Local energies for Rydberg atoms with blockade on a cube

The bonds ⟨ij⟩ are 1–2, 1–4, 1–5, 2–3, 2–6, 3–4, 3–7, 4–8, 5–6, 5–8, 6–7, 7–8. Each atom is 0 or 1 (excited, at energy δ), and bonded atoms are never both excited. Each allowed flip has amplitude −g. Enclose the lowest eigenvalue E₀ for
  (a) g = 1; δ = 0
  (b) g = 1; δ = −3
  (c) g = 1; δ = −6

Bounds are rounded outwards (lower ones down, upper ones up). Percentages come from the rounded numbers as printed.

(a) No off-diagonal element is positive, so by Perron–Frobenius some ground state is nonnegative and has every symmetry. Up to the site permutations (1 2 3 7 8 5)(4 6), (1 3)(5 7) and (1 6)(4 7), the amplitudes (with their weights) are ψ₁ on 00000000 (1), ψ₂ on 10000000 (8), ψ₃ on 10100000 (12), ψ₄ on 10000010 (4), ψ₅ on 10100100 (8), ψ₆ on 10100101 (2). The weight w counts the configurations that share an amplitude. H is symmetric for the squared norm Σ wψ², and ⟨H⟩ = Σ wψ(Hψ)/Σ wψ². On the amplitudes, H acts as
  (Hψ)₁ = −8ψ₂
  (Hψ)₂ = −ψ₁ − 3ψ₃ − ψ₄
  (Hψ)₃ = −2ψ₂ − 2ψ₅
  (Hψ)₄ = −2ψ₂
  (Hψ)₅ = −3ψ₃ − ψ₆
  (Hψ)₆ = −4ψ₅
The row sums are −8, −5, −4, −2, −4, −4, so E₀ ≥ −8 (Gershgorin).

For any positive ψ, the lowest level is a weighted average of the entry-by-entry ratios Hψ/ψ, as the overlap of ψ with that nonnegative ground state shows. So the least ratio is a lower bound (Barta), while ⟨H⟩ is an upper bound. ψ = (5, 3, 2, 2, 2, 2) gives Hψ = (−24, −13, −10, −6, −8, −8), with ratios of about −4.8, −4.33, −5, −3, −4, −4. The least gives E₀ ≥ −5, and ⟨H⟩ = (−120 − 312 − 240 − 48 − 128 − 32)/(25 + 72 + 48 + 16 + 32 + 8) = −880/201 ≤ −4.3781.

ψ = (20, 11, 8, 5, 7, 7) gives Hψ = (−88, −49, −36, −22, −31, −28), with ratios of about −4.4, −4.45, −4.5, −4.4, −4.43, −4. The least gives E₀ ≥ −9/2 = −4.5, and ⟨H⟩ = (−1760 − 4312 − 3456 − 440 − 1736 − 392)/(400 + 968 + 768 + 100 + 392 + 98) = −6048/1363 ≤ −4.4372.

ψ = (88, 49, 36, 22, 31, 28) gives Hψ = (−392, −218, −160, −98, −136, −124), with ratios of about −4.45, −4.45, −4.44, −4.45, −4.39, −4.43. The least gives E₀ ≥ −49/11 ≥ −4.4546, and ⟨H⟩ = (−34496 − 85456 − 69120 − 8624 − 33728 − 6944)/(7744 + 19208 + 15552 + 1936 + 7688 + 1568) = −7449/1678 ≤ −4.4392.

Hence −4.4546 ≤ E₀ ≤ −4.4392, a gap of 0.35% of the trial energy's depth below the best unsymmetrized configuration (at 0). Numerically (uncertified) E₀ ≈ −4.4394, so the lower bound has 99% of the slack.

(b) Now
  (Hψ)₁ = −8ψ₂
  (Hψ)₂ = −ψ₁ − 3ψ₂ − 3ψ₃ − ψ₄
  (Hψ)₃ = −2ψ₂ − 6ψ₃ − 2ψ₅
  (Hψ)₄ = −2ψ₂ − 6ψ₄
  (Hψ)₅ = −3ψ₃ − 9ψ₅ − ψ₆
  (Hψ)₆ = −4ψ₅ − 12ψ₆
The row sums are −8, −8, −10, −8, −13, −16, so E₀ ≥ −16.

ψ = (1, 1, 1, 1, 2, 6) gives Hψ = (−8, −8, −12, −8, −27, −80), with ratios of about −8, −8, −12, −8, −13.5, −13.33. The least gives E₀ ≥ −27/2 = −13.5, and ⟨H⟩ = (−8 − 64 − 144 − 32 − 432 − 960)/(1 + 8 + 12 + 4 + 32 + 72) = −1640/129 ≤ −12.7131.

ψ = (1, 1, 2, 1, 6, 19) gives Hψ = (−8, −11, −26, −8, −79, −252), with ratios of about −8, −11, −13, −8, −13.17, −13.26. The least gives E₀ ≥ −252/19 ≥ −13.2632, and ⟨H⟩ = (−8 − 88 − 624 − 32 − 3792 − 9576)/(1 + 8 + 48 + 4 + 288 + 722) ≤ −13.1839.

ψ = (2, 3, 7, 1, 22, 72) gives Hψ = (−24, −33, −92, −12, −291, −952), with ratios of about −12, −11, −13.14, −12, −13.23, −13.22. The least gives E₀ ≥ −291/22 ≥ −13.2273, and ⟨H⟩ = (−48 − 792 − 7728 − 48 − 51216 − 137088)/(4 + 72 + 588 + 4 + 3872 + 10368) ≤ −13.2090.

Hence −13.2273 ≤ E₀ ≤ −13.2090, a gap of 1.5% of the trial energy's depth below the best unsymmetrized configuration (at −12). Numerically E₀ ≈ −13.2124, so the lower bound has 81% of the slack.

(c) Now
  (Hψ)₁ = −8ψ₂
  (Hψ)₂ = −ψ₁ − 6ψ₂ − 3ψ₃ − ψ₄
  (Hψ)₃ = −2ψ₂ − 12ψ₃ − 2ψ₅
  (Hψ)₄ = −2ψ₂ − 12ψ₄
  (Hψ)₅ = −3ψ₃ − 18ψ₅ − ψ₆
  (Hψ)₆ = −4ψ₅ − 24ψ₆
The row sums are −8, −11, −16, −14, −22, −28, so E₀ ≥ −28.

ψ = (1, 1, 1, 1, 1, 4) gives Hψ = (−8, −11, −16, −14, −25, −100), with ratios −8, −11, −16, −14, −25, −25. The least gives E₀ ≥ −25, and ⟨H⟩ = (−8 − 88 − 192 − 56 − 200 − 800)/(1 + 8 + 12 + 4 + 8 + 32) = −1344/65 ≤ −20.6769.

ψ = (1, 1, 1, 1, 3, 17) gives Hψ = (−8, −11, −20, −14, −74, −420), with ratios of about −8, −11, −20, −14, −24.67, −24.71. The least gives E₀ ≥ −420/17 ≥ −24.7059, and ⟨H⟩ = (−8 − 88 − 240 − 56 − 1776 − 14280)/(1 + 8 + 12 + 4 + 72 + 578) ≤ −24.3674.

ψ = (1, 1, 2, 1, 11, 67) gives Hψ = (−8, −14, −48, −14, −271, −1652), with ratios of about −8, −14, −24, −14, −24.64, −24.66. The least gives E₀ ≥ −1652/67 ≥ −24.6568, and ⟨H⟩ = (−8 − 112 − 1152 − 56 − 23848 − 221368)/(1 + 8 + 48 + 4 + 968 + 8978) ≤ −24.6371.

Hence −24.6568 ≤ E₀ ≤ −24.6371, a gap of 3.1% of the trial energy's depth below the best unsymmetrized configuration (at −24). Numerically E₀ ≈ −24.6491, so the upper bound has 61% of the slack.